Counting the levels of NeLi¹²⁺ under −5.12 at R = 2.5

An electron in ℝ³ has H = −½Δ − 10/r_A − 3/r_B in atomic units, with A and B fixed 2.5 apart. How many states, not counting spin, lie below E = −5.12?

Intervals for energies are rounded outwards (lower ends down, upper ends up). The percentage comes from the printed numbers.

The united atom, of charge 13, has n < 65/16 there, or 1 + 4 + 9 + 16 = 30 states. The classical phase space holds 16.7. None of this is a proof.

With ξ = (r_A+r_B)/2.5, η = (r_B−r_A)/2.5 and axial angular momentum ±m, 2r_Ar_B(H + 5.12) splits into
X = −∂(ξ²−1)∂ + m²/(ξ²−1) + 16(ξ²−1) − 32.5ξ and Y = −∂(1−η²)∂ + m²/(1−η²) + 16(1−η²) − 17.5η.
Its positive prefactor keeps the number of negative directions, so each pair of eigenvalues with αᵢ + βⱼ < 0 is one level under −5.12, whose united-atom name has l = j+m and n = i+l+1. On Laguerre and Legendre series X and Y are diagonal plus squares. Dropping all squares gives αᵢ ≥ 8(2i+m+1) − m²/4 − 11505/256 and βⱼ ≥ l(l+1) − 17.5. Keeping the squares among the first N and L coefficients raises these floors, and setting the other coefficients to zero gives ceilings. That brackets the number of levels at each m:
N | L | m=0 | m=1 | m=2 | m≥3 | states | time
0 | 0 | 0–21 | 0–14 | 0–8 | 0–5 | 0–75 | 1 ms
2 | 3 | 4–17 | 3–9 | 1–4 | 0–1 | 12–45 | 8 ms
3 | 5 | 7–11 | 3–4 | 1 | 0 | 15–21 | 9 ms
4 | 7 | 7–8 | 3 | 1 | 0 | 15–16 | 10 ms
5 | 9 | 7 | 3 | 1 | 0 | 15 | 10 ms

Here are the eigenvalues, each certified to a unit in its last place, and the last β with which each α has a negative sum. All of them grow with m, so the first empty m ends the list.
m = 0: α = −28.3, −16.0, 0.7, 20.6, …; β = −8.4, 8.1, 19.4, 22.5, 29.9, …. −28.3 pairs up to 22.5 (1sσ to 4fσ); −16.0 pairs up to 8.1 (2sσ, 3pσ); 0.7 pairs up to −8.4 (3sσ).
m = 1: α = −23.5, −8.6, 9.8, …; β = 0.8, 15.4, 23.9, …. −23.5 pairs up to 15.4 (2pπ, 3dπ); −8.6 pairs up to 0.8 (3pπ).
m = 2: α = −18.3, −1.3, …; β = 10.3, 22.9, …. −18.3 pairs up to 10.3 (3dδ).
m = 3: α = −12.8, …; β = 20.1, …. No sum is negative.
That makes exactly 7 + 2×(3 + 1) = 15 states.

Compared with the united atom, 4sσ, 4pσ, 4pπ, 4dσ, 4dπ, 4dδ, 4fπ, 4fδ and 4fφ have risen above −5.12. The last level in is 3sσ, in [−6.436, −6.435], and the first out is 4fπ, in [−5.044, −5.043]. Phase space was 11% too high.

At R = 1.25, X's last terms become 4(ξ²−1) − 16.25ξ, and Y's 4(1−η²) − 8.75η.
m = 0: α = −17.3, −11.4, −2.4, 9.2, …; β = −3.7, 4.9, 9.7, 14.8, 22.5, …. −17.3 pairs up to 14.8 (1sσ to 4fσ); −11.4 pairs up to 9.7 (2sσ to 4dσ); −2.4 pairs up to −3.7 (3sσ).
m = 1: α = −16.2, −7.9, 2.6, …; β = 1.6, 8.9, 14.8, 22.5, …. −16.2 pairs up to 14.8 (2pπ to 4fπ); −7.9 pairs up to 1.6 (3pπ).
m = 2: α = −14.53, −4.55, …; β = 7.41, 14.74, …. −14.53 pairs up to 7.41 (3dδ).
m = 3: α = −12.6, …; β = 14.4, …. No sum is negative.
That makes exactly 8 + 2×(4 + 1) = 18 states. From R = 2.5, the list gains 4fπ and 4dσ.

At R = 5, X's last terms become 64(ξ²−1) − 65ξ, and Y's 64(1−η²) − 35η.
m = 0: α = −52.4, −24.4, 7.9, 43.8, …; β = −17.9, 14.6, 42.7, 47.4, 64.1, …. −52.4 pairs up to 47.4 (1sσ to 4fσ); −24.4 pairs up to 14.6 (2sσ, 3pσ); 7.9 pairs up to −17.9 (3sσ).
m = 1: α = −39.5, −9.2, 25.0, …; β = −0.6, 29.8, 55.2, …. −39.5 pairs up to 29.8 (2pπ, 3dπ); −9.2 pairs up to −0.6 (3pπ).
m = 2: α = −26.5, 6.0, …; β = 16.7, 45.0, …. −26.5 pairs up to 16.7 (3dδ).
m = 3: α = −13.3, …; β = 34.1, …. No sum is negative.
That makes exactly 7 + 2×(3 + 1) = 15 states.